# Turning a rounded numerical certificate into a proof: 4 electrons in 3 orbitals of the nitronium ion

The nitronium ion (NO₂⁺, SMILES O=[N+]=O, with its heavy atoms numbered from the left). Bond lengths in Å: O1–N, N–O3 1.09. We keep 4 electrons in 3 localized RHF/6-31G* orbitals, and freeze the other 18. Filled in the mean field: 1 = π(O1–N), 2 = π(N–O3). Empty: 3 = π*(O1–N–O3).

H = Σ h_pq E_pq + ½ Σ (pq|rs) (E_pq E_rs − δ_qr E_ps), where E_pq = a†_p↑ a_q↑ + a†_p↓ a_q↓. It is defined by these rounded integrals, in millihartree, with h_pq = h_qp and (pq|rs) = (qp|rs) = (rs|pq). Any others are zero.
h11 = −2415, h22 = −2415, h33 = −2010, h12 = −152, h13 = 72, h23 = 72
(11|11) = 680, (11|22) = 342, (11|33) = 525, (22|22) = 680, (22|33) = 525, (33|33) = 581
(12|12) = 25, (13|13) = 140, (23|23) = 140
(11|12) = 3, (11|13) = 101, (11|23) = −107, (22|12) = 3, (22|13) = −107, (22|23) = 101, (33|12) = 28, (33|13) = −46, (33|23) = −46
(12|13) = −41, (12|23) = −41, (13|23) = −5

Proved bounds are rounded outwards, and the gaps between them come from the printed numbers. Means, estimates and other approximate numbers below are rounded one at a time, so a list of them can miss its exact total in the last digit, and one that shows as zero may just be small.

Let E be the lowest energy of 4 electrons with total spin 0. A numerical solver can find a sum of squares that nearly equals H − L, but its output is inexact, so it proves nothing as it stands. The aim is to repair it while giving up as little of L as possible. We keep very few digits here, so that the cost of each step shows.

## A trial state

H is small enough to diagonalize numerically, so we use the ground state and its energy to choose a short trial state, allowing up to nine configurations and 30 determinants in all. For an upper bound, mix these configurations, where |↑↓2⟩ means a†_1↑ a†_2↓ a†_3↑ a†_3↓ acting on the vacuum, and so on:
φ1 = |220⟩
φ2 = |202⟩ + |022⟩
φ3 = |↑↓2⟩ − |↓↑2⟩
φ4 = |2↑↓⟩ − |2↓↑⟩ + |↑2↓⟩ − |↓2↑⟩
The determinant |220⟩ has the energy −2·2415 − 2·2415 + 680 + 680 + 4·342 − 2·25 = −6982. By the Slater–Condon rules, the lower triangle of ⟨φi|H + 6982|φj⟩ is
φ1: 0
φ2: 280, 2476
φ3: 10, −352, 1800
φ4: 0, −424, −408, 2996
Take ψ = 100 φ1 − 12 φ2 − 3 φ3 − 2 φ4. Then ⟨ψ|H + 6982|ψ⟩ = −343864 and ⟨ψ|ψ⟩ = 10322, so E ≤ −6982 − 343864/10322 ≤ −7015.3.

## The solver's answer

Let e_pqrs = E_pq E_rs − δ_qr E_ps, n_p = E_pp and T_pq = E_pq + E_qp, with numbers in place of subscripts, as in e1123, let N count the electrons, and let S² be the square of their total spin. P_pp = a_p↓ a_p↑ and P_pq = a_q↓ a_p↑ + a_p↓ a_q↑ remove singlet pairs. R_pq = (√2 a_q↑ a_p↑, a_q↓ a_p↑ + a_q↑ a_p↓, √2 a_q↓ a_p↓) removes a triplet pair. S_pq = ½ a_p† σ a_q, with σ the Pauli matrices, is a spin vector. Products of vectors are summed over their components. We give the solver a small penalty, refined over three runs, that favours using fewer operators. The solver says that H − L ≈ Σ G_XY X†Y + Z, with L = −7015.3, where
Z = (N − 4)(−1406 + 196 n1 + 196 n2 + 370 n3 + 101 T12 − 51 T13 − 51 T23) + 118 S²
vanishes on the states in question. G should be positive semidefinite, which would make the first part a sum of squares. It has these blocks, shown by their lower triangles.

Block 1:
P11†: 459
P22†: 163, 459
P33†: 73, 73, 17
P12†: −92, −92, −21, 32
P13†: 160, −3, 17, −36, 98
P23†: −3, 160, 17, −36, 9, 98

Block 2:
n1: 4
E12: −16, 59
E13: 1, 14, 197
E21: 16, −59, −10, 59
n2: −4, 16, 3, −16, 4
E23: 3, −10, 30, 14, 1, 197
E31: 0, 4, 23, −3, 1, −3, 3
E32: 1, −3, −3, 4, 0, 23, −1, 3
n3: 0, 0, −4, 0, 0, −4, 0, 0, 0

Block 3:
S11: 1
S12: 4, 13
S13: 12, 46, 158
S21: 4, 13, 46, 13
S22: 1, 4, 12, 4, 1
S23: 12, 46, 158, 46, 12, 158
S31: −1, −4, −15, −4, −1, −15, 1
S32: −1, −4, −15, −4, −1, −15, 1, 1
S33: 1, 3, 9, 3, 1, 9, −1, −1, 1

## What is wrong with it

First, the identity isn't exact. To find the error ε = H − L − Z − Σ G X†Y, put everything in normal order, using
P_pr†P_qs = e_pqrs + e_psrq, halved for each P with two equal indices
E_qp†E_rs = e_pqrs + δ_qr E_ps
S_qp†S_rs = ¾ δ_qr E_ps − ¼ e_pqrs − ½ e_psrq
The adjoints of P and R give the same two-electron terms, along with one-electron terms and constants from their commutators. An operator and its adjoint have the same mean in a real state, so we count them together. For example, here are a few coefficients in H, less those in Z and in each block that has them:
e1111: 340 − 107.5 − 229.5 − 4 + 0.75 = −0.25
e1113: 202 + 102 − 320 − 2 + 16.5 = −1.5
e1123: −214 + 102 + 72 − 8 + 47.5 = −0.5
e1322: −214 + 102 + 72 − 8 + 47.5 = −0.5
e2333: −92 + 102 − 34 + 8 + 12 = −4
Altogether,
ε = 0.3 + 2.25 E11 + 4.5 E12 + 4.5 E13 + 2.25 E22 + 4.5 E23 − 1.25 E33 − 0.25 e1111 − 1.5 e1113 − 1.5 e1122 − 0.5 e1123 − 0.5 e1212 − e1213 + 0.5 e1221 − e1232 − 2 e1233 − 1.5 e1313 − 0.5 e1322 − e1323 + 0.75 e1331 − 0.5 e1332 − 4 e1333 − 0.25 e2222 − 1.5 e2223 − 1.5 e2323 + 0.75 e2332 − 4 e2333 + 1.25 e3333

Second, an optimal G has eigenvalues at zero, and rounding pushes some of them below it. The blocks' lowest eigenvalues, rounded down and checked exactly, are −0.59, −0.95 and −1.7.

## The crudest repair

The mean of each E is at most 2 in size, and that of each e at most 4. Adding up the sizes of the coefficients gives ε ≥ 0.3 − 2·19.25 − 4·26.25 = −143.2. A block whose lowest eigenvalue is −η is at least −η Σ X†X, and each X†X is at most its largest eigenvalue:
block 1: Σ X†X ≤ 1 + 1 + 1 + 2 + 2 + 2 = 9
block 2: Σ X†X ≤ 4 + 2 + 2 + 2 + 4 + 2 + 2 + 2 + 4 = 24
block 3: Σ X†X ≤ 0.75 + 1.5 + 1.5 + 1.5 + 0.75 + 1.5 + 1.5 + 1.5 + 0.75 = 11.25
So E ≥ −7015.3 − 143.2 − 9·0.59 − 24·0.95 − 11.25·1.7 = −7205.735.

## Using the number of pairs

That allows every term of ε to be as bad as the limits of 2 and 4 permit, all at once, although its mean in ψ is only about 1.8. A better way is to treat ε like a Hamiltonian. For a fixed number of particles it is a constant plus a sum over pairs, with its one-particle part shared among each particle's partners. So it is at least that constant, plus the number of singlet pairs times the lowest singlet eigenvalue of that two-particle matrix, and the same for triplets. Here the electrons form 3 singlet and 3 triplet pairs, and the 2 holes 1 and 0. With the eigenvalues rounded down,
by electrons, ε ≥ 0.3 − 3·2.87 − 3·1.17 = −11.82
by holes, ε ≥ −1.7 − 0.34 = −2.04

The same method applies to the sum of the terms −η Σ X†X, whose mean in ψ is about −17.1. By electrons, it is at least −5.31 − 3·3.8 − 3·0.52 = −18.27. By holes, it is at least −11.4 − 6.28 = −17.68. So E ≥ −7015.3 − 2.04 − 17.68 = −7035.02.

## Letting the pair blocks absorb the errors

An error only matters in the directions where G is nearly zero. Elsewhere G can absorb it for nothing. The blocks of P and R are themselves a two-particle matrix for electrons, and those of their adjoints are one for holes. So add ε, and the terms −η Σ X†X of all the other blocks, to one of these before taking its lowest eigenvalues.
With block 1, by holes, the sum is at least −13.1 − 2.81 = −15.91.
So E ≥ −7015.3 − 15.91 = −7031.21.

## Raising only the cheap diagonal entries

Adding η to every diagonal entry of a block costs η times the mean of Σ X†X. It may be cheaper to raise only the entries that its negative directions need, and among those to prefer an X†X with a small mean in ψ.
In block 2 the means are about 3.94, 0.03, 0.03, 0.03, 3.94, 0.03, 1.94, 1.94 and 0.12. Adding 0.7 for n1, 3.5 for E12, 3.5 for E21, 0.7 for n2, 0.9 for E31, 0.9 for E32 and 1.6 for n3 makes it positive.
In block 3 the means are about 0.00, 0.02, 0.02, 0.02, 0.00, 0.02, 1.45, 1.45 and 0.00. Adding 0.3 for S11, 3.2 for S12, 3.2 for S21, 0.3 for S22, 1.2 for S31, 1.2 for S32 and 1.6 for S33 makes it positive.
With these in place of the terms in η, the sum by holes is at least −13.7 − 6.18 = −19.88. So E ≥ −7015.3 − 19.88 = −7035.18.

## Writing out the squares instead

Another way to make a block positive is to write it as explicit squares. Complete the square on its largest diagonal entry, round the coefficients, and repeat until only rounding errors are left. Squares are positive however they are rounded, and what is left of the block joins ε.
block 2: 197|E13 + 0.01 n1 + 0.07 E12 − 0.05 E21 + 0.02 n2 + 0.15 E23 + 0.12 E31 − 0.02 E32 − 0.02 n3|² + 193|E23 + 0.01 n1 − 0.06 E12 + 0.08 E21 − 0.03 E31 + 0.12 E32 − 0.02 n3|² + 57.3|E12 − 0.28 n1 − E21 + 0.27 n2 + 0.03 E31 − 0.02 E32|²
block 3: 158|S13 + S23 + 0.08 S11 + 0.29 S12 + 0.29 S21 + 0.08 S22 − 0.09 S31 − 0.09 S32 + 0.06 S33|²
With no terms in η, the sum by holes is then at least −1.87892 − 4.49 = −6.36892. So E ≥ −7015.3 − 6.36892 = −7021.66892.

## What each repair costs

| repair | loss from L, in millihartree |
| --- | --- |
| adding up the sizes | 190 |
| counting pairs | 19.7 |
| absorbing the errors | 15.9 |
| raising only the cheap entries | 19.9 |
| writing out the squares | 6.37 |

## Result

So, rounding outwards, −7021.7 ≤ E ≤ −7015.3 is proved for this Hamiltonian. The window is 6.4 millihartree wide. Diagonalizing in floating point gives E ≈ −7015.3, which isn't part of the proof.

# The same method for 4 electrons in 3 orbitals of the nitronium ion with its N–O3 bond stretched to 1.40 Å

The nitronium ion (NO₂⁺, SMILES O=[N+]=O, with its heavy atoms numbered from the left), with its N–O3 bond stretched from 1.09 to 1.40 Å. Bond lengths in Å: O1–N 1.09. We keep 4 electrons in 3 localized RHF/6-31G* orbitals, and freeze the other 18. Filled in the mean field: 1 = π(O1–N), 2 = p(O3). Empty: 3 = π*(O1–N–O3).

H = Σ h_pq E_pq + ½ Σ (pq|rs) (E_pq E_rs − δ_qr E_ps), where E_pq = a†_p↑ a_q↑ + a†_p↓ a_q↓. It is defined by these rounded integrals, in millihartree, with h_pq = h_qp and (pq|rs) = (qp|rs) = (rs|pq). Any others are zero.
h11 = −2359, h22 = −2150, h33 = −1952, h12 = −68, h13 = 55, h23 = 22
(11|11) = 663, (11|22) = 285, (11|33) = 568, (22|22) = 698, (22|33) = 396, (33|33) = 585
(12|12) = 16, (13|13) = 166, (23|23) = 90
(11|12) = −13, (11|13) = 73, (11|23) = −102, (22|12) = 6, (22|13) = −69, (22|23) = 133, (33|12) = 16, (33|13) = −35, (33|23) = −70
(12|13) = −49, (12|23) = −10, (13|23) = −2

Let E be the lowest energy of 4 electrons with total spin 0.

## A trial state

H is small enough to diagonalize numerically, so we use the ground state and its energy to choose a short trial state, allowing up to nine configurations and 30 determinants in all. For an upper bound, mix these configurations, where |↑2↓⟩ means a†_1↑ a†_2↑ a†_2↓ a†_3↓ acting on the vacuum, and so on:
φ1 = |220⟩
φ2 = |022⟩
φ3 = |202⟩
φ4 = |↑2↓⟩ − |↓2↑⟩
φ5 = |↑↓2⟩ − |↓↑2⟩
The determinant |220⟩ has the energy −2·2359 − 2·2150 + 663 + 698 + 4·285 − 2·16 = −6549. By the Slater–Condon rules, the lower triangle of ⟨φi|H + 6549|φj⟩ is
φ1: 0
φ2: 166, 1032
φ3: 90, 16, 1115
φ4: 0, −216, 20, 1252
φ5: 4, −56, −94, −162, 1388
Take ψ = 50 φ1 − 8 φ2 − 4 φ3 − φ4 − φ5. Then ⟨ψ|H + 6549|ψ⟩ = −86916 and ⟨ψ|ψ⟩ = 2584, so E ≤ −6549 − 86916/2584 ≤ −6582.6.

## The solver's answer

The solver says that H − L ≈ Σ G_XY X†Y + Z, with L = −6583, where
Z = (N − 4)(−1221 + 332 n1 − 57 n2 + 350 n3 + 45 T12 − 25 T13 − 61 T23) + 81 S²
vanishes on the states in question. G should be positive semidefinite, which would make the first part a sum of squares. It has these blocks, shown by their lower triangles.

Block 1:
P11†: 136
P22†: 58, 933
P33†: 28, 81, 11
P12†: −62, −38, −12, 53
P13†: 56, 7, 9, −42, 35
P23†: −53, 195, 2, −29, 9, 175

Block 2:
R12†: 1
R13†: 4, 12
R23†: 2, 5, 2

Block 3:
n1: 1
E12: −2, 10
E13: 11, −3, 275
E21: 4, −19, 14, 37
n2: 0, 2, −3, −4, 0
E23: 3, −12, 19, 24, −2, 16
E31: 2, 0, 43, 1, 0, 2, 7
E32: 0, −1, −3, 2, 0, 1, −1, 0
n3: 0, 0, −6, −1, 0, −1, −1, 0, 0

Block 4:
S11: 11
S12: −2, 2
S13: −47, 17, 236
S21: 0, 3, 16, 5
S22: −1, 0, 2, −1, 0
S23: −7, 11, 82, 19, −2, 68
S31: 7, −2, −35, −2, 0, −12, 5
S32: 0, −1, −3, −1, 0, −4, 0, 0
S33: −2, 2, 19, 4, 0, 14, −3, −1, 3

## What is wrong with it

First, the identity isn't exact. To find the error ε = H − L − Z − Σ G X†Y, put everything in normal order, using
P_pr†P_qs = e_pqrs + e_psrq, halved for each P with two equal indices
R_pr†R_qs = e_pqrs − e_psrq
For example, here are a few coefficients in H, less those in Z and in each block that has them:
e1111: 331.5 − 271.25 − 68 − 1 + 8.25 = −0.5
e1112: −26 − 90 + 124 − 4 − 3 = 1
e1123: −204 + 122 + 84 − 8 − 6 + 11.5 = −0.5
e1221: 16 + 81 − 53 + 1 − 47 + 0.75 = −1.25
e1231: −98 + 84 + 8 + 4 + 0.5 = −1.5
Altogether,
ε = 3 − 0.5 E11 + 0.5 E12 − 1.5 E13 − 2.25 E22 + E23 − 0.5 e1111 + e1112 − 2 e1113 − 0.5 e1122 − 0.5 e1123 − e1133 + 0.5 e1212 + e1213 − 1.25 e1221 + 0.5 e1222 − e1223 − 1.5 e1231 + e1232 + e1233 − 0.5 e1313 − e1322 − 0.5 e1323 + 0.25 e1331 − e1332 + 0.25 e2222 − e2223 + 0.5 e2233 + e2323 − e2332 − 0.5 e2333

Second, an optimal G has eigenvalues at zero, and rounding pushes some of them below it. The blocks' lowest eigenvalues, rounded down and checked exactly, are −0.39, −0.57, −1.08 and −1.24.

## The crudest repair

Adding up the sizes of the coefficients gives ε ≥ 3 − 2·5.75 − 4·20.75 = −91.5. A block whose lowest eigenvalue is −η is at least −η Σ X†X, and each X†X is at most its largest eigenvalue:
block 1: Σ X†X ≤ 1 + 1 + 1 + 2 + 2 + 2 = 9
block 2: Σ X†X ≤ 6 + 6 + 6 = 18
block 3: Σ X†X ≤ 4 + 2 + 2 + 2 + 4 + 2 + 2 + 2 + 4 = 24
block 4: Σ X†X ≤ 0.75 + 1.5 + 1.5 + 1.5 + 0.75 + 1.5 + 1.5 + 1.5 + 0.75 = 11.25
So E ≥ −6583 − 91.5 − 9·0.39 − 18·0.57 − 24·1.08 − 11.25·1.24 = −6728.14.

## Using the number of pairs

That allows every term of ε to be as bad as the limits of 2 and 4 permit, all at once, although its mean in ψ is only about −2.2. A better way is to treat ε like a Hamiltonian. Here the electrons form 3 singlet and 3 triplet pairs, and the 2 holes 1 and 0. With the eigenvalues rounded down,
by electrons, ε ≥ 3 − 3·3.87 − 3·2.02 = −14.67
by holes, ε ≥ −3 − 3.35 = −6.35

The same method applies to the sum of the terms −η Σ X†X, whose mean in ψ is about −17.1. By electrons, it is at least −13.77 − 3·2.04 + 3·0.68 = −17.85. By holes, it is at least −12.96 − 4.5 = −17.46. So E ≥ −6583 − 6.35 − 17.46 = −6606.81.

## Letting the pair blocks absorb the errors

The blocks of P and R are themselves a two-particle matrix for electrons, and those of their adjoints are one for holes. So add ε, and the terms −η Σ X†X of all the other blocks, to one of these before taking its lowest eigenvalues.
With blocks 1 and 2, by holes, the sum is at least −15.96 − 5.5 = −21.46.
So E ≥ −6583 − 21.46 = −6604.46.

## Raising only the cheap diagonal entries

In block 3 the means are about 3.90, 0.05, 0.05, 0.01, 3.97, 0.01, 1.94, 1.94 and 0.13. Adding 0.2 for n1, 0.8 for E12, 2.4 for E21, 1.3 for n2, 2.6 for E23, 0.6 for E31, 0.9 for E32 and 1.4 for n3 makes it positive.
In block 4 the means are about 0.00, 0.04, 0.04, 0.01, 0.00, 0.01, 1.45, 1.45 and 0.00. Adding 1.1 for S11, 0.5 for S12, 2.9 for S21, 1.4 for S22, 0.8 for S31, 1 for S32 and 2.2 for S33 makes it positive.
With these in place of the terms in η, the sum by holes is at least −14.6 − 3.91 = −18.51. So E ≥ −6583 − 18.51 = −6601.51.

## Writing out the squares instead

block 3: 275|E13 + 0.04 n1 − 0.01 E12 + 0.05 E21 − 0.01 n2 + 0.07 E23 + 0.16 E31 − 0.01 E32 − 0.02 n3|² + 36.3|E21 + 0.1 n1 − 0.52 E12 − 0.11 n2 + 0.63 E23 − 0.03 E31 + 0.06 E32 − 0.02 n3|²
block 4: 236|S13 − 0.2 S11 + 0.07 S12 + 0.07 S21 + 0.01 S22 + 0.35 S23 − 0.15 S31 − 0.01 S32 + 0.08 S33|² + 39.1|S23 + 0.24 S11 + 0.13 S12 + 0.34 S21 − 0.07 S22 + 0.01 S31 − 0.08 S32 + 0.19 S33|²
With no terms in η, the sum by holes is then at least 0.75932 − 5.99 = −5.23068. So E ≥ −6583 − 5.23068 = −6588.23068.

## What each repair costs

| repair | loss from L, in millihartree |
| --- | --- |
| adding up the sizes | 145 |
| counting pairs | 23.8 |
| absorbing the errors | 21.5 |
| raising only the cheap entries | 18.5 |
| writing out the squares | 5.23 |

## Result

So, rounding outwards, −6588.3 ≤ E ≤ −6582.6 is proved for this Hamiltonian. The window is 5.7 millihartree wide. Diagonalizing in floating point gives E ≈ −6583.0, which isn't part of the proof.

# The same method for one N–O π bond and one lone pair of the nitronium ion with its N–O3 bond stretched to 2.30 Å

The nitronium ion (NO₂⁺, SMILES O=[N+]=O, with its heavy atoms numbered from the left), with its N–O3 bond stretched from 1.09 to 2.30 Å. Bond lengths in Å: O1–N 1.09. We keep 4 electrons in 3 localized RHF/6-31G* orbitals, and freeze the other 18. Filled in the mean field: 1 = π(O1–N), 2 = p(O3). Empty: 3 = π*(O1–N).

H = Σ h_pq E_pq + ½ Σ (pq|rs) (E_pq E_rs − δ_qr E_ps), where E_pq = a†_p↑ a_q↑ + a†_p↓ a_q↓. It is defined by these rounded integrals, in millihartree, with h_pq = h_qp and (pq|rs) = (qp|rs) = (rs|pq). Any others are zero.
h11 = −2154, h22 = −1922, h33 = −1711, h12 = −2, h13 = −10, h23 = −5
(11|11) = 657, (11|22) = 177, (11|33) = 601, (22|22) = 799, (22|33) = 204, (33|33) = 635
(13|13) = 182, (23|23) = 3
(11|12) = −4, (11|13) = 72, (11|23) = −19, (22|12) = −1, (22|13) = −31, (22|23) = 36, (33|12) = 1, (33|13) = −32, (33|23) = −20
(12|13) = −8

Let E be the lowest energy of 4 electrons with total spin 0.

## A trial state

H is small enough to diagonalize numerically, so we use the ground state and its energy to choose a short trial state, allowing up to nine configurations and 30 determinants in all. For an upper bound, mix these configurations, where |↑2↓⟩ means a†_1↑ a†_2↑ a†_2↓ a†_3↓ acting on the vacuum, and so on:
φ1 = |220⟩
φ2 = |022⟩
φ3 = |↑2↓⟩ − |↓2↑⟩
The determinant |220⟩ has the energy −2·2154 − 2·1922 + 657 + 799 + 4·177 = −5988. By the Slater–Condon rules, the lower triangle of ⟨φi|H + 5988|φj⟩ is
φ1: 0
φ2: 182, 966
φ3: 0, −208, 1240
Take ψ = 100 φ1 − 19 φ2 − 3 φ3. Then ⟨ψ|H + 5988|ψ⟩ = −355426 and ⟨ψ|ψ⟩ = 10379, so E ≤ −5988 − 355426/10379 ≤ −6022.2.

## The solver's answer

The solver says that H − L ≈ Σ G_XY X†Y + Z, with L = −6022.3, where
Z = (N − 4)(−1269 + 264 n1 + 46 n2 + 283 n3 − 3 T12 + 6 T13 − 13 T23) + S²
vanishes on the states in question. G should be positive semidefinite, which would make the first part a sum of squares. It has these blocks, shown by their lower triangles.

Block 1:
P22†: 576
P33†: 3, 0
P12†: 2, 0, 0
P23†: 42, 0, 0, 3

Block 2:
R12†: 0
R13†: 3, 61
R23†: 0, 2, 0

Block 3:
n1: 68
E12: −1, 0
E13: 40, −2, 293
E21: 0, 0, −16, 1
n2: −66, 1, −31, −1, 66
E23: −7, 0, 0, 0, 7, 1
E31: 7, 0, 55, −3, −6, 0, 10
n3: 65, −1, 22, 1, −64, −7, 4, 63

Block 4:
S11: 3
S12: 0, 0
S13: −31, 1, 276
S21: 1, 0, −11, 0
S31: 5, 0, −48, 2, 8
S33: −11, 0, 103, −4, −18, 38

## What is wrong with it

First, the identity isn't exact.
For example, here are a few coefficients in H, less those in Z and in each block that has them:
e1111: 328.5 − 263.25 − 68 + 2.25 = −0.5
e1123: −38 + 26 − 6 + 14 + 3 = −1
e1233: 2 + 6 − 4 − 2 = 2
e1331: 182 + 1 + 61 − 303 + 60 = 1
e2233: 204 − 328.5 − 3 + 128 = 0.5
Altogether,
ε = −1.7 + 2 E11 − 2 E12 + 1.5 E13 − 2.75 E22 + 2.5 E23 − 0.25 E33 − 0.5 e1111 + 1.5 e1112 − e1113 − 0.5 e1122 − e1123 − 0.5 e1213 + 1.5 e1231 + 2 e1233 + e1331 − 0.5 e1333 + 0.25 e2222 + 0.5 e2233 + 0.75 e3333

Second, an optimal G has eigenvalues at zero, and rounding pushes some of them below it. The blocks' lowest eigenvalues, rounded down and checked exactly, are −0.31, −0.22, −0.71 and −1.14.

## The crudest repair

Adding up the sizes of the coefficients gives ε ≥ −1.7 − 2·11 − 4·11.5 = −69.7. A block whose lowest eigenvalue is −η is at least −η Σ X†X, and each X†X is at most its largest eigenvalue:
block 1: Σ X†X ≤ 1 + 1 + 2 + 2 = 6
block 2: Σ X†X ≤ 6 + 6 + 6 = 18
block 3: Σ X†X ≤ 4 + 2 + 2 + 2 + 4 + 2 + 2 + 4 = 22
block 4: Σ X†X ≤ 0.75 + 1.5 + 1.5 + 1.5 + 1.5 + 0.75 = 7.5
So E ≥ −6022.3 − 69.7 − 6·0.31 − 18·0.22 − 22·0.71 − 7.5·1.14 = −6121.99.

## Using the number of pairs

That allows every term of ε to be as bad as the limits of 2 and 4 permit, all at once, although its mean in ψ is only about −5.6. A better way is to treat ε like a Hamiltonian. Here the electrons form 3 singlet and 3 triplet pairs, and the 2 holes 1 and 0. With the eigenvalues rounded down,
by electrons, ε ≥ −1.7 − 3·1.99 − 3·1.51 = −12.2
by holes, ε ≥ −4.7 − 1.21 = −5.91

The same method applies to the sum of the terms −η Σ X†X, whose mean in ψ is about −9.2. By electrons, it is at least −5.82 − 3·1.98 − 3·0.38 = −12.9. By holes, it is at least −8.52 − 3.42 = −11.94. So E ≥ −6022.3 − 5.91 − 11.94 = −6040.15.

## Letting the pair blocks absorb the errors

The blocks of P and R are themselves a two-particle matrix for electrons, and those of their adjoints are one for holes. So add ε, and the terms −η Σ X†X of all the other blocks, to one of these before taking its lowest eigenvalues.
With blocks 1 and 2, by holes, the sum is at least −13.22 − 3.12 = −16.34.
So E ≥ −6022.3 − 16.34 = −6038.64.

## Raising only the cheap diagonal entries

In block 3 the means are about 3.86, 0.07, 0.07, 0.00, 4.00, 0.00, 1.93 and 0.14. Adding 1.4 for E12, 0.9 for E21, 0.2 for E23, 0.9 for E31 and 0.9 for n3 makes it positive.
In block 4 the means are about 0.00, 0.05, 0.05, 0.00, 1.45 and 0.00. Adding 2.7 for S11, 1 for S12, 0.6 for S21, 0.5 for S31 and 1.3 for S33 makes it positive.
With these in place of the terms in η, the sum by holes is at least −8.3 − 5.18 = −13.48. So E ≥ −6022.3 − 13.48 = −6035.78.

## Writing out the squares instead

block 3: 293|E13 + 0.14 n1 − 0.01 E12 − 0.05 E21 − 0.11 n2 + 0.19 E31 + 0.08 n3|² + 62.5|n2 − 0.98 n1 + 0.01 E12 − 0.04 E21 + 0.11 E23 − 0.98 n3|² + 2.23|n1 + 0.01 E12 − 0.18 E21 − 0.12 E23 − 0.36 E31 + 0.76 n3|²
block 4: 276|S13 − 0.11 S11 − 0.04 S21 − 0.17 S31 + 0.37 S33|²
With no terms in η, the sum by holes is then at least −8.911792 − 1.23 = −10.141792. So E ≥ −6022.3 − 10.141792 = −6032.441792.

## What each repair costs

| repair | loss from L, in millihartree |
| --- | --- |
| adding up the sizes | 99.7 |
| counting pairs | 17.9 |
| absorbing the errors | 16.3 |
| raising only the cheap entries | 13.5 |
| writing out the squares | 10.1 |

## Result

So, rounding outwards, −6032.5 ≤ E ≤ −6022.2 is proved for this Hamiltonian. The window is 10.3 millihartree wide. Diagonalizing in floating point gives E ≈ −6022.3, which isn't part of the proof.